Which excitation classes a density-matrix bound needs: selenophene (C₄H₄Se), (6e, 5o)

The model geometry is planar C2v, with these bond lengths in Å: C1–C2 1.42; C1–C4, C2–C3 1.36; C3–Se, C4–Se 1.85; C1–H1, C2–H2 1.08; C3–H3, C4–H4 1.08. Angles: C4–C1–C2 115°, H1–C1–C2 123°, H4–C4–C1 127°. H is the Coulomb Hamiltonian of 6 electrons in the 5 natural orbitals of a ¹A₁ CASSCF/cc-pVDZ solution, with 28 inner orbitals (15 a₁, 1 a₂, 3 b₁, 9 b₂) kept full. This finite model is defined by its integrals in double precision, and its lower bounds say nothing about the continuum.

Orbitals (C2v labels; main atomic weights):
1 (b₁): π(C–Se); Se 4p 87%, C3/C4 2p 13%
2 (b₁): π(C–C); C1/C2 2p 74%, C3/C4 2p 24%
3 (a₂): π(C2–C3, C1–C4); C3/C4 2p 70%, C1/C2 2p 29%
4 (b₁): π*(C–C, C–Se); C3/C4 2p 63%, C1/C2 2p 26%
5 (a₂): π*(C–C); C1/C2 2p 70%, C3/C4 2p 29%

The determinant Φ with occupations |22200⟩ lies at −2553.5904 hartree. E is H's lowest singlet eigenvalue, in millihartree (mEh) from there, and −E will be called the correlation energy. If operators are sorted by whether each index is filled or empty in Φ, which classes tighten the lower bound?

Energy bounds are rounded outwards (lower ones down, upper ones up). The gaps and percentages that follow come from the printed numbers.

⟨H⟩ is linear in the one- and two-electron density matrices (the moments), so its minimum under conditions that every state obeys is a lower bound, here certified in interval arithmetic. The minimizing moments are called the optimum. With annihilators a, occupations n = a†a and their total N, ⟨B†B⟩ ≥ 0 for any linear combination B of monomials aa (D), a†a† (Q) or a†a (G). For aaa (T1) or a†aa (T2), the three-electron terms cancel in ⟨B†B + BB†⟩ ≥ 0. The moments are spin-invariant, and obey the sum rules ⟨X(N − 6)⟩ = ⟨XS_z⟩ = 0 for X = 1 or a†a.

Full CI (28 ¹A₁ functions) gives a state Ψ with the leading weights |22200⟩ 0.922, |21111⟩ 0.030, |22020⟩ 0.028, |20202⟩ 0.0078, |22002⟩ 0.0044, |20220⟩ 0.0041 and occupations 1.996, 1.944, 1.902, 0.100, 0.059. Ψ proves E ≤ −52.1521 and is numerically exact, so a lower bound's gap to that is its own slack. DQG gives E ≥ −54.85 in 0.05 s, a gap of 2.6979 mEh, or 5.2% of the correlation energy.

Write o for an annihilator on the filled orbitals 1, 2 and 3, and v for one on the empty 4 and 5. The column Φ has ⟨B†B⟩, or ⟨B†B + BB†⟩, in Φ for a monomial B on distinct spin orbitals. Moments are uncertified. Barring one class of monomials from the B of DQG gives:
class | monomials | Φ | E ≥ without it | factor on the gap
oo (D) | C(6,2) = 15 | 1 | −55.53 | ×1.25
ov (D) | 6×4 = 24 | 0 | −55.03 | ×1.07
vv (D) | C(4,2) = 6 | 0 | −55.53 | ×1.25
o†o† (Q) | C(6,2) = 15 | 0 | −58.76 | ×2.45
o†v† (Q) | 6×4 = 24 | 0 | −58.05 | ×2.19
v†v† (Q) | C(4,2) = 6 | 1 | −57.21 | ×1.87
o†o (G) | 6×6 = 36 | 0 | −59.64 | ×2.78
o†v (G) | 6×4 = 24 | 0 | −92.2 | ×14.8
v†o (G) | 4×6 = 24 | 1 | −89.3 | ×13.8
v†v (G) | 4×4 = 16 | 0 | −59.05 | ×2.56

Without vv, the optimum violates D, for example on orbitals 2 [π(C–C)], 3 [π(C2–C3, C1–C4)] and 5 [π*(C–C)]. Take B₁ = a₂↓a₂↑, B₂ = a₃↓a₃↑ and B₃ = a₅↓a₅↑.
rounded mean of | Ψ | optimum
B₁†B₁ = n₂↑n₂↓ | 0.957 | 0.960
B₂†B₂ = n₃↑n₃↓ | 0.935 | 0.942
B₃†B₃ = n₅↑n₅↓ | 0.014 | 0.013
B₁†B₂ = a†₂↑a†₂↓a₃↓a₃↑ | 0.016 | 0.023
B₁†B₃ = a†₂↑a†₂↓a₅↓a₅↑ | −0.091 | −0.112
B₂†B₃ = a†₃↑a†₃↓a₅↓a₅↑ | −0.066 | −0.080
For B = B₁ + B₂ + 8B₃, the last column gives ⟨B†B⟩ = 0.960 + 0.942 + 64×0.013 + 2×0.023 − 16×0.112 − 16×0.080 = −0.292, against 0.308 in Ψ.

Without o†o†, the optimum violates Q, for example on orbitals 2 [π(C–C)], 4 [π*(C–C, C–Se)] and 5 [π*(C–C)]. Take B₁ = a†₅↑a†₅↓, B₂ = a†₄↑a†₄↓ and B₃ = a†₂↑a†₂↓.
rounded mean of | Ψ | optimum
B₁†B₁ = (1−n₅↑)(1−n₅↓) = 1 − n₅↑ − n₅↓ + n₅↑n₅↓ | 0.955 | 0.955
B₂†B₂ = (1−n₄↑)(1−n₄↓) = 1 − n₄↑ − n₄↓ + n₄↑n₄↓ | 0.934 | 0.933
B₃†B₃ = (1−n₂↑)(1−n₂↓) = 1 − n₂↑ − n₂↓ + n₂↑n₂↓ | 0.013 | 0.013
B₁†B₂ = a₅↓a₅↑a†₄↑a†₄↓ = a†₄↑a†₄↓a₅↓a₅↑ | 0.017 | 0.024
B₁†B₃ = a₅↓a₅↑a†₂↑a†₂↓ = a†₂↑a†₂↓a₅↓a₅↑ | −0.091 | −0.116
B₂†B₃ = a₄↓a₄↑a†₂↑a†₂↓ = a†₂↑a†₂↓a₄↓a₄↑ | −0.064 | −0.085
For B = B₁ + B₂ + 7B₃, the last column gives ⟨B†B⟩ = 0.955 + 0.933 + 49×0.013 + 2×0.024 − 14×0.116 − 14×0.085 = −0.241, against 0.390 in Ψ.

Without o†v, the optimum violates G, for example on orbitals 2 [π(C–C)], 3 [π(C2–C3, C1–C4)], 4 [π*(C–C, C–Se)] and 5 [π*(C–C)]. Take B₁ = a†₅↑a₃↑, B₂ = a†₅↓a₃↓ and B₃ = a†₂↑a₄↑.
rounded mean of | Ψ | optimum
B₁†B₁ = n₃↑(1−n₅↑) = n₃↑ − n₃↑n₅↑ | 0.939 | 0.917
B₂†B₂ = n₃↓(1−n₅↓) = n₃↓ − n₃↓n₅↓ | 0.939 | 0.917
B₃†B₃ = (1−n₂↑)n₄↑ = n₄↑ − n₂↑n₄↑ | 0.017 | 0.062
B₁†B₂ = a†₃↑a₅↑a†₅↓a₃↓ = −a†₃↑a†₅↓a₅↑a₃↓ | 0.008 | 0.004
B₁†B₃ = a†₃↑a₅↑a†₂↑a₄↑ = a†₂↑a†₃↑a₅↑a₄↑ | −0.040 | −0.236
B₂†B₃ = a†₃↓a₅↓a†₂↑a₄↑ = a†₂↑a†₃↓a₅↓a₄↑ | −0.098 | −0.225
For B = B₁ + B₂ + 3B₃, the last column gives ⟨B†B⟩ = 0.917 + 0.917 + 9×0.062 + 2×0.004 − 6×0.236 − 6×0.225 = −0.366, against 1.219 in Ψ.

Now add one three-index class to DQG. An eigenvalue is the least value of a condition's mean square over B with coefficients of norm 1, here at the DQG optimum (– if above −10⁻⁵).
class | monomials | Φ | eigenvalue | E ≥ | gap closed
ooo (T1) | C(6,3) = 20 | 1 | – | −54.85 | 0%
oov (T1) | C(6,2)×4 = 60 | 0 | −0.0049 | −53.531 | 49%
ovv (T1) | 6×C(4,2) = 36 | 0 | −0.0047 | −54.122 | 27%
vvv (T1) | C(4,3) = 4 | 1 | – | −54.85 | 0%
o†oo (T2) | 6×C(6,2) = 90 | 0 | – | −54.85 | 0%
o†ov (T2) | 6×6×4 = 144 | 0 | −0.0060 | −53.482 | 51%
o†vv (T2) | 6×C(4,2) = 36 | 1 | – | −54.85 | 0%
v†oo (T2) | 4×C(6,2) = 60 | 1 | – | −54.85 | 0%
v†ov (T2) | 4×6×4 = 96 | 0 | −0.0054 | −53.960 | 33%
v†vv (T2) | 4×C(4,2) = 24 | 0 | – | −54.85 | 0%

Within o†ov, the DQG optimum violates T2, for example on orbitals 2 [π(C–C)], 3 [π(C2–C3, C1–C4)], 4 [π*(C–C, C–Se)] and 5 [π*(C–C)]. Take B₁ = a†₂↓a₅↑a₃↑ and B₂ = a†₂↓a₄↑a₂↑ (braces are anticommutators).
rounded mean of | Ψ | DQG
{B₁†, B₁} = (1−n₂↓)n₃↑n₅↑ + n₂↓(1−n₃↑)(1−n₅↑) = n₂↓ − n₂↓n₃↑ − n₂↓n₅↑ + n₃↑n₅↑ | 0.0360 | 0.0353
{B₂†, B₂} = n₂↑(1−n₂↓)n₄↑ + (1−n₂↑)n₂↓(1−n₄↑) | 0.0069 | 0.0019
{B₁†, B₂} = [(1−n₂↓) + n₂↓]a†₃↑a†₅↑a₄↑a₂↑ = a†₃↑a†₅↑a₄↑a₂↑ | −0.0148 | −0.0138
In the last column the cross term's size exceeds the Cauchy–Schwarz limit √(0.0353×0.0019) = 0.0082. For B = B₁ + 2B₂, ⟨B†B + BB†⟩ = 0.0353 + 4×0.0019 − 4×0.0138 = −0.0123, against 0.0044 in Ψ. Alone, this 2×2 block gives E ≥ −54.43, closing 16% of the gap.

Two classes in the same B also bring their cross terms. The best six of the 21 pairs within T1 or T2:
pair | their separate shares | E ≥ | gap closed
o†ov with v†ov | 51% and 33% | −52.917 | 72%
oov with ovv | 49% and 27% | −53.081 | 66%
o†ov with v†oo | 51% and 0% | −53.220 | 60%
o†oo with v†ov | 0% and 33% | −53.284 | 58%
ooo with ovv | 0% and 27% | −53.340 | 56%
o†oo with o†ov | 0% and 51% | −53.347 | 56%

Across o†ov and v†ov, the DQG optimum violates T2, for example on orbitals 2 [π(C–C)], 3 [π(C2–C3, C1–C4)], 4 [π*(C–C, C–Se)] and 5 [π*(C–C)]. Take B₁ = a†₅↓a₄↑a₂↑, B₂ = a†₃↓a₄↑a₂↑, B₃ = a†₂↓a₅↑a₂↑ and B₄ = a†₄↓a₅↑a₂↑.
rounded mean of | Ψ | DQG
{B₁†, B₁} = n₂↑n₄↑(1−n₅↓) + (1−n₂↑)(1−n₄↑)n₅↓ = n₅↓ + n₂↑n₄↑ − n₂↑n₅↓ − n₄↑n₅↓ | 0.0369 | 0.0361
{B₂†, B₂} = n₂↑(1−n₃↓)n₄↑ + (1−n₂↑)n₃↓(1−n₄↑) | 0.0355 | 0.0336
{B₃†, B₃} = n₂↑(1−n₂↓)n₅↑ + (1−n₂↑)n₂↓(1−n₅↑) | 0.0197 | 0.0165
{B₄†, B₄} = n₂↑(1−n₄↓)n₅↑ + (1−n₂↑)n₄↓(1−n₅↑) | 0.0090 | 0.0094
{B₁†, B₂} = −[n₂↑n₄↑ − (1−n₂↑)(1−n₄↑)]a†₃↓a₅↓ = (1 − n₂↑ − n₄↑)a†₃↓a₅↓ | 0.0001 | 0.0000
{B₁†, B₃} = [n₂↑ + (1−n₂↑)]a†₂↓a†₄↑a₅↓a₅↑ = a†₂↓a†₄↑a₅↓a₅↑ | −0.0010 | 0.0010
{B₁†, B₄} = −[n₂↑ + (1−n₂↑)]a†₄↑a†₄↓a₅↓a₅↑ = −a†₄↑a†₄↓a₅↓a₅↑ | −0.0168 | −0.0186
{B₂†, B₃} = −[n₂↑ + (1−n₂↑)]a†₂↓a†₄↑a₅↑a₃↓ = −a†₂↓a†₄↑a₅↑a₃↓ | 0.0252 | 0.0230
{B₂†, B₄} = [n₂↑ + (1−n₂↑)]a†₄↑a†₄↓a₅↑a₃↓ = a†₄↑a†₄↓a₅↑a₃↓ | 0.0006 | −0.0010
{B₃†, B₄} = −[n₂↑n₅↑ − (1−n₂↑)(1−n₅↑)]a†₄↓a₂↓ = (1 − n₂↑ − n₅↑)a†₄↓a₂↓ | 0.0011 | 0.0015
For B = B₁ + B₂ − 2B₃ + 2B₄, the last column gives ⟨B†B + BB†⟩ = 0.0361 + 0.0336 + 4×0.0165 + 4×0.0094 + 2×0.0000 − 4×0.0010 − 4×0.0186 − 4×0.0230 − 4×0.0010 − 8×0.0015 = −0.0131, against 0.0170 in Ψ. Alone, this 4×4 block gives E ≥ −54.66, closing 7.0% of the gap.

Across oov and ovv, the DQG optimum violates T1, for example on orbitals 2 [π(C–C)], 3 [π(C2–C3, C1–C4)], 4 [π*(C–C, C–Se)] and 5 [π*(C–C)]. Take B₁ = a₅↓a₅↑a₃↑, B₂ = a₅↑a₃↓a₃↑, B₃ = a₄↑a₃↑a₂↓ and B₄ = a₄↓a₄↑a₃↑.
rounded mean of | Ψ | DQG
{B₁†, B₁} = n₃↑n₅↑n₅↓ + (1−n₃↑)(1−n₅↑)(1−n₅↓) = 1 − n₃↑ − n₅↑ − n₅↓ + n₃↑n₅↑ + n₃↑n₅↓ + n₅↑n₅↓ | 0.0355 | 0.0343
{B₂†, B₂} = n₃↑n₃↓n₅↑ + (1−n₃↑)(1−n₃↓)(1−n₅↑) | 0.0355 | 0.0340
{B₃†, B₃} = n₂↓n₃↑n₄↑ + (1−n₂↓)(1−n₃↑)(1−n₄↑) | 0.0206 | 0.0177
{B₄†, B₄} = n₃↑n₄↑n₄↓ + (1−n₃↑)(1−n₄↑)(1−n₄↓) | 0.0095 | 0.0104
{B₁†, B₂} = −[n₃↑n₅↑ − (1−n₃↑)(1−n₅↑)]a†₅↓a₃↓ = (1 − n₃↑ − n₅↑)a†₅↓a₃↓ | 0.0000 | 0.0001
{B₁†, B₃} = −[n₃↑ + (1−n₃↑)]a†₅↑a†₅↓a₄↑a₂↓ = −a†₅↑a†₅↓a₄↑a₂↓ | 0.0010 | −0.0010
{B₁†, B₄} = [n₃↑ + (1−n₃↑)]a†₅↑a†₅↓a₄↓a₄↑ = a†₅↑a†₅↓a₄↓a₄↑ | 0.0168 | 0.0186
{B₂†, B₃} = −[n₃↑ + (1−n₃↑)]a†₃↓a†₅↑a₄↑a₂↓ = −a†₃↓a†₅↑a₄↑a₂↓ | 0.0252 | 0.0230
{B₂†, B₄} = [n₃↑ + (1−n₃↑)]a†₃↓a†₅↑a₄↓a₄↑ = a†₃↓a†₅↑a₄↓a₄↑ | 0.0006 | −0.0010
{B₃†, B₄} = [n₃↑n₄↑ − (1−n₃↑)(1−n₄↑)]a†₂↓a₄↓ = −(1 − n₃↑ − n₄↑)a†₂↓a₄↓ | 0.0010 | 0.0013
For B = 2B₁ − 2B₂ + 3B₃ − 4B₄, the last column gives ⟨B†B + BB†⟩ = 4×0.0343 + 4×0.0340 + 9×0.0177 + 16×0.0104 − 8×0.0001 − 12×0.0010 − 16×0.0186 − 12×0.0230 − 16×0.0010 − 24×0.0013 = −0.0347, against 0.0478 in Ψ. Alone, this 4×4 block gives E ≥ −54.78, closing 2.6% of the gap.

From the best pair, classes are added according to the eigenvalue that they expose at the last optimum.
added | eigenvalue | spin-adapted operators | E ≥ | gap over −E | DQG gap closed | seconds
o†ov, v†ov | −0.0071 | 90 | −52.917 | 1.5% | 72% | 0.09
v†oo | −0.00086 | 114 | −52.529 | 0.72% | 86% | 0.1
o†oo | −0.00034 | 150 | −52.3097 | 0.30% | 94% | 0.1
o†vv | −0.00024 | 165 | −52.2008 | 0.093% | 98% | 0.2
v†vv | −0.00012 | 175 | −52.1588 | 0.013% | 99.8% | 0.2
ooo, oov, ovv, vvv | not calculated | 225 | −52.1584 | 0.012% | 99.8% | 0.2

With 40% of the operators, o†ov and v†ov bring 72% of what all of T1 and T2 bring.